A particle in an octomino

· A B C ·
D E F G H

A to H are unit squares. Bound the lowest eigenvalue λ of the continuum −∇² in the lettered region, with ψ = 0 on its walls. Is the five-point finite-difference eigenvalue a bound here?

Bounds are rounded outwards (lower ones down, upper ones up). Gaps and percentages come from the printed bounds.

Enlarging the region lowers λ, so the enclosing 5×2 box gives λ ≥ π²(1/25 + 1/4) ≥ 2.862. Rounding it into a disc of the same area 8 also lowers it (Faber–Krahn), so λ ≥ 2.4048²π/8 ≥ 2.271. Along a wall-to-wall chord of length ℓ, the kinetic energy is at least π²/ℓ² per unit probability. Summed over the axis-parallel chords through a point, 1/ℓ² is 1/25 + 1/4 = 29/100 in E, F and G; 1/9 + 1/4 = 13/36 in A, B and C; 1/25 + 1 = 26/25 in D and H. So λ ≥ 29π²/100 ≥ 2.862.

The inscribed 3×2 rectangle ABCEFG gives λ ≤ 13π²/36 ≤ 3.565. A better trial state mixes the normalized ground states of two rectangles, each extended by zero: u₁ on ABCEFG (3×2, level 3.565) and u₂ on DEFGH (5×1, level 10.27). Where they overlap, (∫uᵢuⱼ, ∫∇uᵢ·∇uⱼ) is (0.543, 1.56) for u₁u₂. These are rounded to the safe side, and ψ = 50u₁ + 3u₂ has ∫ψ² ≥ 2671.9 and ∫|∇ψ|² ≤ 9472.93, so λ ≤ 3.546.

Hersch's method gives each shared edge its own number p, and adds p∫ψ² over that edge to the energy on one side and −p∫ψ² on the other, which changes nothing in total. Each square then separates into intervals with these Robin coefficients at their ends (∞ at walls), and λ is at least the lowest square's level. The table gives each interval's two coefficients and its ground state, with rounded constants and coordinates measured within the square, and adds up the exact levels, each rounded down.

square | x ends: ground state | y ends: ground state | level ≥
A | (∞, −0.48): sin(1.19x) | (−0.24, ∞): sin(1.40(1−y)) | 1.407 + 1.963 = 3.370
B | (0.48, 0.48): cos(0.942x − 0.47) | (0.01, ∞): sin(1.58(1−y)) | 0.887 + 2.487 = 3.374
C | (−0.48, ∞): sin(1.19(1−x)) | (−0.24, ∞): sin(1.40(1−y)) | 1.407 + 1.963 = 3.370
D | (∞, −2.58): sinh(2.55x) | (∞, ∞): sin(πy) | −6.496 + 9.869 = 3.373
E | (2.58, −0.5): sin(0.679x + 0.26) | (∞, 0.24): sin(1.71y) | 0.460 + 2.924 = 3.384
F | (0.5, 0.5): cos(0.960x − 0.48) | (∞, −0.01): sin(1.56y) | 0.921 + 2.447 = 3.368
G | (−0.5, 2.58): sin(0.679(1−x) + 0.26) | (∞, 0.24): sin(1.71y) | 0.460 + 2.924 = 3.384
H | (−2.58, ∞): sinh(2.55(1−x)) | (∞, ∞): sin(πy) | −6.496 + 9.869 = 3.373

Hence λ ≥ 3.368, set by F. Subdividing tightens this. Each row below uses the optimal p on its grid for the lower bound, and Rayleigh–Ritz with piecewise biquadratic functions for the upper one. Graded parts grow as 1:3:5:… from both ends.

parts per side | numbers p | functions | lower | upper | gap/upper | time
1 | 9 | 19 | 3.375 | 3.477 | 2.9% | 6 ms
2 equal | 50 | 101 | 3.399 | 3.447 | 1.4% | 10 ms
4 equal | 228 | 457 | 3.419 | 3.442 | 0.67% | 20 ms
8 equal | 968 | 1937 | 3.4295 | 3.4395 | 0.29% | 70 ms
8 graded | 968 | 1937 | 3.4339 | 3.4387 | 0.14% | 0.2 s
16 graded | 3984 | 7969 | 3.4370 | 3.4385 | 0.044% | 0.4 s

The certificate's 3.368 closes 88% of the gap between the chords' 2.862 and the upper bound 3.4385.

On a box, the five-point Laplacian always underestimates λ. On this region it gives, in floating point:

spacing | inner points | eigenvalue | verdict
1/2 | 19 | 3.3483 | too low
1/3 | 52 | 3.4085 | too low
1/4 | 101 | 3.4267 | too low
1/6 | 247 | 3.4373 | inside the enclosure
1/8 | 457 | 3.4398 | too high
1/12 | 1069 | 3.4406 | too high
1/16 | 1937 | 3.4404 | too high
1/24 | 4441 | 3.4399 | too high

It errs on both sides, so it is no bound of either kind.